7 to 400 bosons with springs and a Gaussian force

N identical bosons move in the three-dimensional continuum at zero total momentum, with H = Σpᵢ²/2m + Σv(rᵢⱼ) and
v(r) = r² + 30 exp(−r²).
Units are ħ = m = 1. Bound ε, the ground-state energy divided by the number of pairs N(N − 1)/2, for N = 7, 25, 40 and 400.

Bounds are rounded outwards (lower ones down, upper ones up), as are the terms that add up to them. Percentages come from the printed numbers.

H is the sum over pairs of h = ap² + v with a = 2/N, so ε is at least h's lowest level (Hall–Post). Averaging over triples or quadruples instead needs the ground state of three or four bosons with ħ²/m = 3a/2 or 2a, which Temple's inequality can enclose. A real state also has a structure factor S(q) = 1 + (N − 1)⟨exp(iq·r)⟩ ≥ 0, which the pair problem ignores. Any φ with a positive Fourier transform makes use of it: Σφ(rᵢⱼ) ≥ −Nφ(0)/2, so ε is at least the lowest level of h − φ, less φ(0)/(N − 1). For φ = Σc exp(−(r/b)²) the condition is Σcb³ exp(−b²q²/4) > 0, which is checked for all q. Where S is negative, φ is fitted with up to two, four and six Gaussians, and a fit is shown only if it closes a further 1% of the gap. From above, a Gaussian in which each component of r has variance s gives ε ≤ 3a/4s + 3 s + 30/(1 + 2s)^(3/2), and a Hartree state puts every particle in one round orbital of freer shape.

N = 7. At a ≈ 0.2857, ε ≥ 5.75. Three bosons could give at most 17.94/3, but no gain was certified. Four bosons could give at most 37.23/6, but no gain was certified. A scan of q finds no negative S here. At s = 1.48, ε ≤ 0.15 + 8.25 = 8.40, and the Hartree state gives 7.99.

N = 25. At a = 0.08, ε ≥ 5.12. Three bosons could give at most 15.81/3, but no gain was certified. Four bosons could give at most 33.24/6, but no gain was certified. The lowest level of h has S(2.36) ≈ −3.43, which no real state can have. With φ = 54.6 exp(−(r/1.1)²) − 36 exp(−(r/1.5)²) + 5.1 exp(−(r/2.2)²), ε ≥ 6.77 − 23.7/24 ≥ 5.78 (0.9 s). With five Gaussians, ε ≥ 6.99 − 22.4/24 ≥ 6.05 (1.3 s). At s = 1.46, ε ≤ 0.05 + 8.25 = 8.30, and the Hartree state gives 7.79.

N = 40. At a = 0.05, ε ≥ 4.97. Three bosons could give at most 15.30/3, but no gain was certified. Four bosons could give at most 32.55/6, but no gain was certified. The lowest level of h has S(2.38) ≈ −6.45, which no real state can have. With φ = 18.2 exp(−(r/1.1)²) − 7.1 exp(−(r/1.5)²), ε ≥ 5.31 − 11.1/39 ≥ 5.02 (0.7 s). With φ = 55 exp(−(r/1.1)²) − 36 exp(−(r/1.5)²) + 5 exp(−(r/2.2)²), ε ≥ 6.71 − 24/39 ≥ 6.09 (1.6 s). At s = 1.45, ε ≤ 0.03 + 8.25 = 8.28, and the Hartree state gives 7.76.

N = 400. At a = 0.005, ε ≥ 4.58. The lowest level of h has S(2.43) ≈ −82.2, which no real state can have. With φ = 37.3 exp(−(r/0.82)²) − 11.7 exp(−(r/1.2)²), ε ≥ 5.28 − 25.6/399 ≥ 5.21 (1.4 s). With φ = 36.9 exp(−(r/0.98)²) − 8.6 exp(−(r/1.4)²) − 6.3 exp(−(r/2)²) + 2.3 exp(−(r/2.8)²), ε ≥ 6.09 − 24.3/399 ≥ 6.02 (3.4 s). With five Gaussians, ε ≥ 6.36 − 23.8/399 ≥ 6.30 (3.6 s). At s = 1.45, ε ≤ 0.01 + 8.25 = 8.26, and the Hartree state gives 7.69.

Summary. The Hall–Post gap runs up to the Hartree bound, so it includes that state's own error. It is relative to the Hartree state's height above min v ≈ 4.40, and the next column gives the share of it that this step closes; a dash means that it was not tried, or certified no gain.
N | Hall–Post gap | φ | energy per particle
7 | 62% | – | [17.25, 23.97]
25 | 79% | 35% | [72.60, 93.48]
40 | 83% | 40% | [118.7, 151.4]
400 | 95% | 55% | [1256, 1535]